Temple and Schur bounds for V₅ as a ring of 5

Sites 1, 2, 4 are V⁴⁺ (s = 1/2); sites 3, 5 are V³⁺ (s = 1). H = Σ J Sᵢ·Sⱼ over 5 bonds (model values, cm⁻¹):
J = 45 on 4–5
J = 40 on 1–5, 2–3, 3–4
J = 20 on 1–2
Bound E(S), the lowest energy of total spin S, and find the ground state's spin.

Bounds are rounded outwards (lower ones down, upper ones up), and the squared elements w and the terms of Schur's sum are rounded up. Errors and differences come from the printed numbers.

With S(…) summing spins, H is H₀ = 40 S₁·S₅ + 40 S₂·S₃ + 40 S(1,2,3,5)·S₄ plus V = 20 S₁·S₂ − 40 S₁·S₄ − 40 S₂·S₄ + 5 S₄·S₅. If S(1,5), S(2,3) and S(1,2,3,5) have spins a, b and c, H₀ has Kambe's levels ε = 20 a(a+1) + 20 b(b+1) − 20 c(c+1) + 20 S(S+1) − 125. Piece by piece,
  20 S₁·S₂ ≥ −20×(1/2)×(1/2 + 1) = −15
  −40 S₁·S₄ ≥ −40×(1/2)×(1/2) = −10
  −40 S₂·S₄ ≥ −40×(1/2)×(1/2) = −10
  5 S₄·S₅ ≥ −5×(1/2)×(1 + 1) = −5
So V ≥ −15 − 10 − 10 − 5 = −40.

By Weyl, a sector's nth level is at least its nth ε − 40; ρ is this bound for n = 2. Its first Kambe state has ⟨H⟩ = η ≥ E, where each bond of V adds J × projection factors × the dot product of the groups it joins. V's squared elements w to other states follow from 6j symbols, and only nonzero ones are listed. Temple gives E ≥ η − Σw/(ρ − η) if η < ρ. The Schur complement gives E ≥ L if L < ρ and Σ w/(ε − 40 − L) ≤ η − L.

S = 1/2, 6 multiplets: (a, b, c) = (1/2, 1/2, 1) at ε = −120, (1/2, 1/2, 0) at −80, (1/2, 3/2, 1) at −60, (3/2, 1/2, 1) at −60, …
  η = −120 + 20×(−1/3)×(−1/3)×(1/4) − 40×(−1/6)×(−1) − 40×(−1/6)×(−1) + 5×(2/3)×(−1) = −1225/9, between −136.1112 and −136.1111, and ρ = −120.
  To (1/2, 1/2, 0) at −80: w = (−40 + 40 − 4×5)²×1/48 < 8.3334
  To (1/2, 3/2, 1) at −60: w = (2×20 − 3×40)²×1/162 < 39.507
  To (3/2, 1/2, 1) at −60: w = (2×20 − 3×40 − 3×5)²×1/162 < 55.71
  To (3/2, 3/2, 1) at 0: w = 20²×10/81 < 49.383
  Temple: E ≥ −136.1112 − 152.9334/16.1111 ≥ −145.61.
  Schur: L = −139.45 works, as 8.3334/19.45 + 39.507/39.45 + 55.71/39.45 + 49.383/99.45 ≤ 0.4285 + 1.0015 + 1.4122 + 0.4966 = 3.3388 ≤ 3.3388.

S = 3/2, 7 multiplets: (a, b, c) = (1/2, 3/2, 2) at ε = −80, (3/2, 1/2, 2) at −80, (1/2, 1/2, 1) at −60, (3/2, 3/2, 2) at −20, …
  η = −80 + 20×(−1/3)×(1/3)×(3/4) − 40×(−1/12)×(−3/2) − 40×(1/4)×(−3/2) + 5×(1/3)×(−3/2) = −445/6, between −74.167 and −74.166. The lowest ε is degenerate, so Weyl's E ≥ −120 stands.

S = 5/2, 4 multiplets: (a, b, c) = (3/2, 3/2, 3) at ε = −40, (1/2, 3/2, 2) at 20, (3/2, 1/2, 2) at 20, (3/2, 3/2, 2) at 80.
  η = −40 + 20×(1/3)×(1/3)×(9/4) − 40×(1/6)×(−2) − 40×(1/6)×(−2) + 5×(1/3)×(−2) = −35/3, between −11.667 and −11.666, and ρ = −20.
  To (1/2, 3/2, 2) at 20: w = (−40 − 5)²×7/36 = 393.75
  To (3/2, 1/2, 2) at 20: w = 40²×7/36 < 311.2
  To (3/2, 3/2, 2) at 80: w = (−40 + 40 + 2×5)²×7/144 < 4.862
  Temple fails, as η ≥ ρ.
  Schur: L = −42.74 works, as 393.75/22.74 + 311.2/22.74 + 4.862/82.74 ≤ 17.316 + 13.686 + 0.059 = 31.061 ≤ 31.073.

Diagonalization certifies −137.35025 ≤ E(1/2) ≤ −137.35024. Errors from that upper end, relative to η − E ≈ −136.1111 + 137.35024 = 1.23914, with Schur and Ritz keeping the lowest Kambe states exactly:
  Weyl: ≥ −160 (1828%)
  Temple: ≥ −145.61 (667%)
  1 state: ≥ −139.45 (169%), ≤ −136.1111 (100%)
  2 states: ≥ −139.14 (144%), ≤ −136.26 (88%)
  4 states: ≥ −137.414 (5.1%), ≤ −137.22 (11%)
  5 states: ≥ −137.35055 (0.025%), ≤ −137.3489 (0.11%)
Second-order perturbation theory, −136.1111 − 8.3334/40 − 39.507/60 − 55.71/60 − 49.383/120 ≈ −138.32, is too low by 78% of η − E.

For other spins Weyl gives E(7/2) ≥ 60 from (3/2, 3/2, 3). So S = 1/2 is lowest, by between −120 + 137.35024 = 17.35024 and −74.166 + 137.35025 = 63.18425 cm⁻¹.